Error bounds on the dipole moment μ_z of trans-HNAsH

HNAsH is a chain H–N–As–H′ with dihedral angle τ (0° is cis), with z pointing from N to As and H in the yz plane on the +y side. It has N–H = 1.03 Å, N–As = 1.72 Å, As–H′ = 1.55 Å, ∠HNAs = 107°, ∠H′AsN = 97° and τ = 180°. Ĥ is the Coulomb Hamiltonian of 8 electrons (34 more are frozen) in 8 orbitals: 14a′² 15a′² 5a″² 16a′² of Hartree–Fock (RHF) in cc-pVDZ, and the span of their 4 most occupied MP2 natural virtuals. Its rounded integrals define a finite-basis problem, not the continuum one. Energies are in mEh, with totals counted from E(RHF) = −2289.719 Eh. The Fock levels are 14a′ −554 (55% on N), 15a′ −504 (41% on N), 5a″ −388 (57% on N), 16a′ −373 (50% on As), 6a″ 123 (54% on As), 17a′ 302 (59% on As), 18a′ 489 (53% on As) and 19a′ 840. Percentages are uncertified weights of orbitals on atoms and, below, of vectors in excitations i → a of the RHF determinant (only the largest are listed).

ψ is the lowest of 924 ¹A′ states (in Cs), and A is the dipole moment μ_z, Σqz over all charges q, about the centre of nuclear charge (in D). Operators are projected on these states. Enclose ⟨A⟩ in ψ from the means E, a and standard deviations σ, Δ of Ĥ, A in trial states φ: Ritz vectors in the Hartree–Fock determinant's Krylov spaces. A sharp floor under the second level may be used. Bounds are rounded outwards. Widths are taken from the printed bounds; other table entries, intermediate steps and diagnostics use unrounded values.

As an exception, ratios quoted in the text come from the printed numbers. Bounds on sin θ are rounded up, and the worst-case cos θ down.

The one-electron matrix of A has the rounded eigenvalues −3.65, −2.19, −1.09, −0.34, 4.24, 6.2, 6.47, 7.38, and the frozen electrons add −18.00. Filling the unrounded ones from either end with 4 pairs gives A₋ = −32.6 ≤ A ≤ A₊ = 30.6. Shell by shell, RHF gives −17.999 (frozen electrons) + 2×3.741 (14a′) + 2×2.201 (15a′) + 2×3.523 (5a″) + 2×0.321 (16a′) ≈ 1.57. The determinant's Δ² = 2×3.69² (5a″ → 6a″) + 2×1.74² (16a′ → 17a′) + 2×1.69² (16a′ → 18a′) + 2×1.51² (14a′ → 18a′) + 2×1.48² (15a′ → 18a′) + 2×0.997² (15a′ → 17a′) + … ≈ 7.22², and its σ² = 381² is 13% 5a″² → 6a″², 8.7% 14a′ 5a″ → 6a″ 18a′ and 7.0% 14a′ 5a″ → 6a″ 19a′. The second ¹A′ level (70% 5a″ → 6a″), rounded down, is β = 212. A verified Cholesky factorization of Ĥ − β plus a rank-one term proves that only ψ lies below it (this step needs the whole matrix, and is not timed below).

Write ψ = φ cos θ + χ sin θ, with χ ⊥ φ. Any admixture of levels above β adds to the spread of φ's energy, so (Temple, Eckart) tan θ ≤ σ/(β − E), which for Krylov 2 is 162.1/(212 + 81.7): at worst, sin θ = 0.4833 and cos θ = 0.8754. If B ⪰ 0 has mean b in φ, Cauchy–Schwarz gives ⟨B⟩ ≥ ⟨ψ|B|φ⟩²/b ≥ (b cos θ − Δ sin θ)²/b for a positive bracket (Weinhold). Here a = 1.49 and Δ = 6.153. For B = A + 32.6 the bracket is 34.09×0.8754 − 6.153×0.4833 = 26.87, so ⟨A⟩ ≥ −32.6 + 26.87²/34.09 ≈ −11.5. For B = 30.6 − A the bracket is 29.11×0.8754 − 6.153×0.4833 = 22.51, so ⟨A⟩ ≤ 30.6 − 22.51²/29.11 ≈ 13.2.

The same steps for each trial state, with the milliseconds taken to find it, give:
φ | dimension | ms | E | σ | a | Δ | sin θ ≤ | lower | upper
RHF | 1 | <0.1 | 0.0 | 381 | 1.57 | 7.22 | 0.874 | −29.5 | 28.6
Krylov 2 | 2 | 3 | −81.7 | 162 | 1.49 | 6.15 | 0.484 | −11.5 | 13.2
Krylov 4 | 4 | 5 | −98.9 | 54.3 | 1.43 | 5.63 | 0.173 | −1.5 | 4.2
Krylov 6 | 6 | 7 | −100.7 | 22.5 | 1.39 | 5.63 | 0.0718 | 0.4 | 2.4
Krylov 8 | 8 | 10 | −100.9 | 6.62 | 1.36 | 5.64 | 0.0212 | 1.10 | 1.62
Krylov 12 | 12 | 13 | −100.9 | 0.614 | 1.347 | 5.64 | 0.00197 | 1.324 | 1.370
Krylov 16 | 16 | 17 | −100.9 | 0.0824 | 1.3457 | 5.64 | 0.000264 | 1.3427 | 1.3487

The RHF value, 1.57363, is first excluded by Krylov 12, and Krylov 16 proves that correlation in this space lowers ⟨A⟩ by 0.2249 to 0.2310 D. ⟨A⟩ is positive, as Krylov 6 is the first to prove. The width at Krylov 16 is 2.6% of 0.228, the distance from RHF's 1.574 to the uncertified true 1.346.

Diagonalization (uncertified) gives E₀ = −100.93 and ⟨A⟩ = 1.34583, and locates the slack. For some of the trial states, the table compares the bound on sin θ that an exact E₀ would allow with the true value, and then shows what the error χ is made of and how much it changes ⟨A⟩:
φ | E − E₀ | Eckart's √((E − E₀)/(β − E₀)) | true sin θ | χ | unsigned cosine of χ and (A − a)φ | linear term, sin 2θ ⟨χ, Aφ⟩ | ⟨A⟩ − a
Krylov 2 | 19 | 0.25 | 0.15 | 79% doubles | 0.051 | −0.094 | −0.14
Krylov 4 | 2.1 | 0.082 | 0.054 | 75% doubles | 0.13 | −0.076 | −0.083
Krylov 6 | 0.27 | 0.030 | 0.018 | 65% doubles | 0.23 | −0.045 | −0.046
Krylov 8 | 0.026 | 0.0092 | 0.0055 | 53% doubles | 0.28 | −0.017 | −0.018
Krylov 12 | 0.00031 | 0.00100 | 0.00072 | 52% singles | 0.12 | −0.00096 | −0.00096

At Krylov 4, the bound on sin θ is 3.2 times the truth: it allows for an error only 313 above E₀, while the root-mean-square excitation is 1010. For Krylov 4, (A − a)φ is 87% singles and χ mainly doubles, and taking the two as parallel overstates the linear term 7.7-fold.

With Krylov 16's sin θ ≤ 0.000264, other observables are bounded too:
observable | range | RHF | a | Δ | lower | upper
occupation of 6a″, the number of electrons in that orbital | [0, 2] | 0 | 0.09995 | 0.413 | 0.09973 | 0.10017
electron repulsion, Σ1/r_ij over pairs of the 8 active electrons (in Eh) | [8.19, 15.97] | 9.7859 | 9.62733 | 0.893 | 9.62685 | 9.62780

Varying N–As, with new orbitals, Krylov 16 gives:
N–As | β − E | σ | sin θ ≤ | range | a | Δ | lower | upper
1.50 Å | 386 | 0.0635 | 0.000165 | [−28, 26.8] | 0.9416 | 5.10 | 0.9399 | 0.9434
1.72 Å | 313 | 0.0824 | 0.000264 | [−32.6, 30.6] | 1.3457 | 5.64 | 1.3427 | 1.3487
2.00 Å | 232 | 0.402 | 0.00174 | [−38.7, 36.4] | 1.490 | 6.14 | 1.468 | 1.512
2.30 Å | 172 | 1.88 | 0.0110 | [−43, 43.4] | 1.86 | 6.14 | 1.72 | 2.01
2.80 Å | 237 | 0.0987 | 0.000416 | [−43.8, 47.8] | −1.1386 | 5.07 | −1.1429 | −1.1344

So ⟨A⟩ is higher at 2.30 Å than at any other value shown, and it has opposite signs at 2.30 Å and 2.80 Å.